Testing the textbook uncertainty estimate for a three-term power-law potential in two dimensions

(a) A particle in two dimensions has H = −∇² + V with V = 9r³ + 2r² − 2/r (ħ²/2m = 1). E₀ is its lowest energy. The kinetic energy here is at least 1/⟨r²⟩. Let C be the minimum over s > 0 of F = 1/s² + V(s). Prove or refute the claim E₀ ≥ C.
(b) As in (a), with V = 9r³ + 2r² − 4/r.
(c) As in (a), with V = 9r³ + 2r² − 16/r.

Bounds, including those on C, are rounded outwards (lower ones down, upper ones up). Gaps and percentages come from the rounded numbers as printed.

(a) The ground state has no node, so work among radial states. Here ∇²ψ = ψ″ + ψ′/r, with weight r.

Jensen's inequality would settle it if V were convex in r², but −2/r is concave in it. Here F = 9s³ + 2s² − 2/s + 1/s², and
  s²(F − 8/5) = 9s⁵ + 2s⁴ − 8s²/5 − 2s + 1 = (s − 1/2)²(9s³ + 11s² + 35s/4 + 83/32) + (289/160)(s − 15/34)² ≥ 0
while F(1/2) = 9/8 + 1/2 − 4 + 4 = 13/8 < 1.63. So C is at most that, and at least 8/5 = 1.6.

The state ψ = e^(−ar) has ⟨rⁿ⁺¹⟩/⟨rⁿ⟩ = (n + 2)/(2a), and kinetic energy a². So ⟨H⟩ = a² + 27/a³ + 3/a² − 4a, which has a minimum near a = 2.80, and a = 3 gives E₀ ≤ 9 + 1 + 1/3 − 12 = −5/3 < −1.66. That is less than C, so the claim is false.

A valid lower bound. For real W(r), integrating ‖ψ′ + Wψ‖² by parts gives H = A†A + U, with A = d/dr + W and U = V + div W − W², where div W = W′ + W/r (it is enough to treat ψ that vanish near r = 0). As A†A ≥ 0, E₀ ≥ inf U, and a number lies under U if the difference can be written with no negative term. With W = br + a, U = 9r³ + (2 − b²)r² − 2abr + 2b − a² + (a − 2)/r, and inf U is largest near a = 2.00 and b = 1.20. For W = r + 2,
  div W = 2 + 2/r and W² = r² + 4r + 4
  U = 9r³ + r² − 4r − 2
  U + 35/12 = 9r³ + r² − 4r + 11/12 = (r − 1/3)²(9r + 6) + (r − 1/2)² ≥ 0
so E₀ ≥ −35/12 > −2.92.

So −2.92 ≤ E₀ ≤ −1.66, a gap of 19% of the kinetic energy (6.79). Numerically (uncertified) E₀ ≈ −2.222. On the same scale the lower bound misses it by 10%, and the upper by 8.3%. C ≈ 1.622 lies above the numerical E₀ by 57% of that scale.

(b) Jensen's inequality would settle it if V were convex in r², but −4/r is concave in it. Here F = 9s³ + 2s² − 4/s + 1/s², and
  s²(F + 73/25) = 9s⁵ + 2s⁴ + 73s²/25 − 4s + 1 = (s − 2/5)²(9s³ + 46s²/5 + 148s/25 + 773/125) + 33/3125 ≥ 0
while F(2/5) = 72/125 + 8/25 − 10 + 25/4 = −1427/500 < −2.85. So C is at most that, and at least −73/25 = −2.92.

The state ψ = e^(−ar) has ⟨rⁿ⁺¹⟩/⟨rⁿ⟩ = (n + 2)/(2a), and kinetic energy a². So ⟨H⟩ = a² + 27/a³ + 3/a² − 8a, which has a minimum near a = 4.17, and a = 4 gives E₀ ≤ 16 + 27/64 + 3/16 − 32 = −985/64 < −15.39. That is less than C, so the claim is false.

A valid lower bound. With W = br + a, U = 9r³ + (2 − b²)r² − 2abr + 2b − a² + (a − 4)/r, and inf U is largest near a = 4.00 and b = 0.320. For W = r/3 + 4,
  div W = 2/3 + 4/r and W² = r²/9 + 8r/3 + 16
  U = 9r³ + 17r²/9 − 8r/3 − 46/3
  U + 63/4 = 9r³ + 17r²/9 − 8r/3 + 5/12 = (r − 1/4)²(9r + 305/48) + (5/144)(r − 3/4)² ≥ 0
so E₀ ≥ −63/4 = −15.75.

So −15.75 ≤ E₀ ≤ −15.39, a gap of 2.1% of the kinetic energy (17.2). Numerically (uncertified) E₀ ≈ −15.469. On the same scale the lower bound misses it by 1.6%, and the upper by 0.46%. C ≈ −2.854 lies above the numerical E₀ by 73% of that scale.

(c) Jensen's inequality would settle it if V were convex in r², but −16/r is concave in it. Here F = 9s³ + 2s² − 16/s + 1/s², and
  s²(F + 64) = 9s⁵ + 2s⁴ + 64s² − 16s + 1 = 64(s − 1/8)² + 9s⁵ + 2s⁴ ≥ 0
while F(1/8) = 9/512 + 1/32 − 128 + 64 = −32743/512 < −63.9511. So C is at most that, and at least −64.

The state ψ = e^(−ar) has ⟨rⁿ⁺¹⟩/⟨rⁿ⟩ = (n + 2)/(2a), and kinetic energy a². So ⟨H⟩ = a² + 27/a³ + 3/a² − 32a, which has a minimum near a = 16.0, and a = 16 gives E₀ ≤ 256 + 27/4096 + 3/256 − 512 < −255.9816. That is less than C, so the claim is false.

A valid lower bound. With W = a, U = 9r³ + 2r² − a² + (a − 16)/r, and inf U is largest near a = 16.0. For W = 16,
  div W = 16/r and W² = 256
  U = 9r³ + 2r² − 256
  U + 256 = 9r³ + 2r² ≥ 0
so E₀ ≥ −256.

So −256.0000 ≤ E₀ ≤ −255.9816, a gap of 0.0072% of the kinetic energy (256). Numerically (uncertified) E₀ ≈ −255.98169. On the same scale the lower bound misses it by 0.0072%, and the upper by under 0.0001%. C ≈ −63.95122 lies above the numerical E₀ by 75% of that scale.